Bounds on the magnetization curve of the spin-1 Heisenberg antiferromagnet on the J₁–J₂ Lieb lattice, J = (1, 2/3)

Spins 1 sit on the infinite J₁–J₂ Lieb lattice. Its 2D cell has three sites (A1, A2, B), and B(0,1) is B shifted by (0,1) cells. Each cell's eight bonds form two symmetry classes:
class 1, J₁ = 1: A1–B, A1–B(0,1), A2–B, A2–B(1,0) (first neighbours, making a connected net)
class 2, J₂ = 2/3: A1–A2, A1–A2(−1,0), A1–A2(0,1), A1–A2(−1,1) (second neighbours, making a connected net)
H = Σ J Sᵢ·Sⱼ − h Σ Sᶻᵢ counts each bond once, with ħ = 1. Bound the ground-state energy per site e at every h ≥ 0, and the field h* at which all spins become polarized.

Decimal bounds and ranges are rounded outwards (lower ends down, upper ends up), the cone's coefficient of sin²θ up and its highest h down. Gaps and the trial energy's size come from the rounded bounds.

Let c₁, c₂ be the mean of ⟨S·S⟩ over each class, and m that of ⟨Sᶻ⟩, which by site letter is m = (2/3)m(A) + (1/3)m(B). Then e = (4/3)c₁ + (8/9)c₂ − hm. A piece with total spin T has Tᶻ ≤ T, so any rising line under its levels, plotted against T, is an operator inequality in Tᶻ. Averaged over the piece's symmetry copies, it holds for these means in any state. S₁, S₂, … are a piece's spins as listed, and a sum of spins shares its letter with its quantum number.

The bond A1–B has levels −2, −1, 1 at T = 0, 1, 2, so c₁ ≥ max[−2, m(A) + m(B) − 2, 2m(A) + 2m(B) − 3].
The bond A1–A2 likewise gives c₂ ≥ max[−2, 2m(A) − 2, 4m(A) − 3].
(a) On the triangle {A1, A2, B}, T = S₁+S₂+S₃ gives S₁·S₂ + S₁·S₃ + S₂·S₃ = (1/2)T(T+1) − 3. Its lowest level for each T is −3, −2, 0, 3 at T = 0, 1, 2, 3, and Tᶻ averages to 2m(A) + m(B). So
  2c₁ + c₂ ≥ max[−3, 2m(A) + m(B) − 3, 4m(A) + 2m(B) − 4, 6m(A) + 3m(B) − 6].
(b) On the four-arm star {A1, A2, A2(−1,0), A2(0,1), A2(−1,1)}, K = S₂+S₃+S₄+S₅ and T = S₁+K give S₁·K = (1/2)T(T+1) − (1/2)K(K+1) − 1. Its lowest level for each T is −2, −3, −4, −5, −1, 4 at T = 0, 1, 2, 3, 4, 5, and Tᶻ averages to 5m(A). So
  4c₂ ≥ max[−5, 20m(A) − 17, 25m(A) − 21].
(c) On the square pyramid {B, A1, A1(0,−1), A2, A2(−1,0)}, K = S₂+S₃, L = S₄+S₅, M = K+L and T = S₁+M give 2S₁·M + K·L = T(T+1) − (1/2)M(M+1) − (1/2)L(L+1) − (1/2)K(K+1) − 2. Its lowest level for each T is −9, −9, −8, −6, 2, 12 at T = 0, 1, 2, 3, 4, 5, and Tᶻ averages to 4m(A) + m(B). So
  8c₁ + 4c₂ ≥ max[−9, 4m(A) + m(B) − 10, 8m(A) + 2m(B) − 12, 32m(A) + 8m(B) − 30, 40m(A) + 10m(B) − 38].

Minimizing e under these, with c₁ ≤ 1, c₂ ≤ 1, |m(A)| ≤ 1 and |m(B)| ≤ 1, gives a broken line:
h | optimal c₁, c₂ | optimal m(A), m(B) | e ≥
0 to 2 | −1/2, −5/4 | 1/8, 1/2 | −16/9 − (1/4)h
2 to 4 | −3/8, −5/4 | 3/8, 1/4 | −29/18 − (1/3)h
4 to 14/3 | 3/8, −5/4 | 3/8, 1 | −11/18 − (7/12)h
14/3 to 22/3 | 1/2, −1 | 1/2, 1 | −2/9 − (2/3)h
above 22/3 | 1, 1 | 1, 1 | 20/9 − h
As e is concave in h, and its slope is at least −1, only the corners need proof, each by a positive combination of the inequalities:
  h = 0: e = (2/9)c₂ + (2/3)(2c₁ + c₂) ≥ −5/18 − 3/2 = −16/9
  h = 2: e = (2/3)(2c₁ + c₂ − 2m(A) − m(B)) + (2/9)c₂ ≥ −2 − 5/18 = −41/18
  h = 4: e = (2/3)(2c₁ + c₂ − 4m(A) − 2m(B)) + (2/9)c₂ ≥ −8/3 − 5/18 = −53/18
  h = 14/3: e = (2/9)(−m(B)) + (2/9)(c₂ − 2m(A)) + (2/3)(2c₁ + c₂ − 4m(A) − 2m(B)) ≥ −2/9 − 4/9 − 8/3 = −10/3
  h = 22/3: e = (4/9)(−m(B)) + (2/9)(c₂ − 4m(A)) + (2/3)(2c₁ + c₂ − 6m(A) − 3m(B)) ≥ −4/9 − 2/3 − 4 = −46/9

Trial states give upper bounds. In the cone state the spins have azimuth 0° at A1, 135° at A2, 245° at B in every cell, and one polar angle θ. So e ≤ −1.1382 sin²θ + (20/9) cos²θ − h cos θ, which is least at cos θ ≈ 0.1488 h, up to 1.
State 1 has A1 down and the rest up: c₁ = 0, c₂ = −1 and m = 1/3, so e ≤ −8/9 − (1/3)h.
State 2 has all spins up: c₁ = 1, c₂ = 1 and m = 1, so e ≤ 20/9 − h.

The pieces are added one at a time below. Gaps are relative to 1.138, the size of the trial energy at h = 0. The last column is what the inequalities allow once e is at most the trial energy, before that is rounded.
h | e ≥ from bonds | with (a) | with (b) | with (c) | e ≤ | gap | m over its saturated value
0 | −4.445 | −2.445 | −2.278 | −1.778 | −1.138 (cone) | 56% | ≤ 0.46
2 | −4.445 | −2.445 | −2.278 | −2.278 | −1.555 (state 1) | 64% | ≤ 0.67
4 | −4.445 | −3.112 | −2.945 | −2.945 | −2.328 (cone) | 54% | 0.13 to 0.84
6 | −5.223 | −4.223 | −4.223 | −4.223 | −3.816 (cone) | 36% | 0.43 to 0.98

Above h = 22/3 the lower bound equals the polarized state's energy, so h* ≤ 22/3 < 7.334. The cone is lower than that state up to h = 6.720. Small tilts εu, with u = −1, 1, 0 on A1, A2, B, do better. As Σ(uᵢ − uⱼ)² is 4 and 16 by class, they change a cell's energy by ε²/2 times hΣSᵢuᵢ² − ΣJSᵢSⱼ(uᵢ − uⱼ)² = 2h − 44/3, which is negative for h < 22/3. So h* = 22/3 exactly.